SU(4) electrons at fillings 2/5, 4/5 and 7/3 of bilayer graphene's N = 2 Landau level, with bare Coulomb repulsion

Electrons with four degenerate flavours on the infinite plane are confined to bilayer graphene's N = 2 Landau level, with ν particles per flux quantum. Lengths are in magnetic lengths ℓ, and energies in e²/ℓ. The pair potential is v(r) = 1/r, with transform v̂(k) = 2π/k. The level's form factor is F = 1 − (1/2)x + (1/16)x², with x = k². We bound ε, the least interaction energy per particle less the uniform mean field, over all flavour states, in this projected model.

Bounds are rounded outwards: lower ones and their terms down, and upper ones (the trial states' energies) up. Gaps and percentages come from the printed numbers.

The guiding centres Rⱼ have a structure factor s = ⟨|Σⱼ exp(ik·Rⱼ)|²⟩/N ≥ 0, averaged over angles and without the mean density's peak. Write x = k² and [f] = ∫s f exp(−x/2) dx. A particle has on average aₘ = 2ν − 2(−1)ᵐ + [Lₘ] ≥ 0 partners of relative angular momentum m, with Laguerre's Lₘ(x). Swapping a pair's flavours gives −(−1)ᵐ, so the SU(4) generators' structure factor, also nonnegative, has moments [Lₘ]′ = 15/2 − (5/4)aₘ for even m and −15/2 + (3/4)aₘ for odd m. Pairs of holes can't be negative in number either, so aₘ ≥ 20 − 40/ν for odd m and 12 − 24/ν for even m. With U = (1 − (1/2)x + (1/16)x²)²/(2√x), ε = ε₀ + [U]/2, where ε₀ = −½∫U exp(−x/2) dx = −0.37453, rounded down. Since s ≥ 0, any W ≤ U has [W] ≤ [U], and any Y ≥ 0 has [Y] ≥ 0. A certificate is a W whose moment the constraints bound from below. Interval arithmetic proves each inequality for all x > 0.

ν = 2/5.
W = 0.080915L₀ + 0.04152L₁ + 0.0287175L₂ − 0.0000075L₃ + 0.01185L₄ + 0.00094L₅ = 0.163935 − 0.1510325x + 0.109195x²/2 − 0.0567925x³/6 + 0.01655x⁴/24 − 0.00094x⁵/120 ≤ U
Y = 0.00002L₀ + 0.00001L₂ − 0.00001L₃ = 0.00002 + 0.00001x − 0.00002x²/2 + 0.00001x³/6 ≥ 0

x | 0.5 | 1 | 2 | 2.7 | 4 | 6.7 | 9.4 | 15
U | 0.4145 | 0.1582 | 0.0221 | 0.0034 | 0 | 0.0401 | 0.5417 | 7.383
W | 0.1009 | 0.0587 | 0.0153 | 0.0034 | −0.0039 | 0.0399 | 0.5157 | 7.199
Y | 0.00002 | 0.00002 | 0.00001 | 7×10⁻⁶ | 7×10⁻⁶ | 0.0001 | 0.0006 | 0.0035

So [W] − [Y]′ = 0.15776 − 0.32787ν + 0.08094a₀ + 0.04152a₁ + 0.02873a₂ + 0.01185a₄ + 0.00094a₅, and ε ≥ −0.3746 + 0.0133 = −0.3613.

ν = 4/5. No short certificate was found that gains much.

ν = 7/3. No short certificate was found that gains much.

Upper bounds come from Hartree–Fock states with full flavours and one partly filled. Uniform occupation f of a flavour gives its particles fε₀. One crystal that converged poorly is left out.

State | ν = 2/5 | ν = 4/5 | ν = 7/3
uniform occupation | −0.149 | −0.2996 | −0.3388
stripes | −0.298 (period 4.4) | −0.3426 (period 5.3) | −0.3618 (period 4.6)
triangular Wigner crystal | −0.318 | −0.3527 (of holes) | −0.3657
triangular crystal of 2-particle bubbles | −0.302 | −0.3331 (of holes) | −0.3615
triangular crystal of 3-particle bubbles | −0.274 | −0.3132 (of holes) | −0.3555
triangular crystal of 4-particle bubbles | – | – | −0.3492

Optimized lower bounds follow, first from the pair constraints up to a given m, and last with one group of them left out.

Constraints | ν = 2/5 | ν = 4/5 | ν = 7/3 | Time
s ≥ 0 alone | −0.375 | −0.3746 | −0.3746 | –
m ≤ 1 | −0.375 | −0.3746 | −0.3746 | 0.07 s
m ≤ 3 | −0.371 | −0.3746 | −0.3746 | 0.09 s
m ≤ 5 | −0.362 | −0.3746 | −0.3746 | 0.1 s
m ≤ 7 | −0.362 | −0.3744 | −0.3746 | 0.2 s
m ≤ 11 | −0.362 | −0.3742 | −0.3746 | 0.2 s
m ≤ 15 | −0.361 | −0.3742 | −0.3746 | 0.5 s
m ≤ 19 | −0.361 | −0.3742 | −0.3746 | 0.5 s
m ≤ 19 without aₘ ≥ 0 | −0.375 | −0.3746 | −0.3746 | –
m ≤ 19 without the flavour channel | −0.361 | −0.3742 | −0.3746 | –
m ≤ 19 without hole pairs | – | – | −0.3746 | –

With gaps relative to the best trial energy:
At ν = 2/5, −0.361 ≤ ε ≤ −0.318 (14%); at maximal polarization, the pair constraints of the one partly filled flavour give ε ≥ −0.360.
At ν = 4/5, −0.3742 ≤ ε ≤ −0.3527 (6.1%); at maximal polarization, the pair constraints of the one partly filled flavour give ε ≥ −0.3577.
At ν = 7/3, −0.3746 ≤ ε ≤ −0.3657 (2.4%); at maximal polarization, the pair constraints of the one partly filled flavour give ε ≥ −0.3706.

The first amplitudes at the relaxations' optima are uncertified, and 0 means under 0.0005. They're left out for ν = 4/5 and ν = 7/3.

m | 0 | 1 | 2 | 3 | 4 | 5 | 6 | 7
pseudopotential Vₘ | 0.611 | 0.471 | 0.386 | 0.303 | 0.276 | 0.235 | 0.211 | 0.194
ν = 2/5: aₘ with pair constraints | 0 | 0 | 0 | 2.79 | 0 | 0 | 3.77 | 0
in the best trial state | 0 | 0.58 | 0 | 2.01 | 0 | 2.12 | 0 | 1.28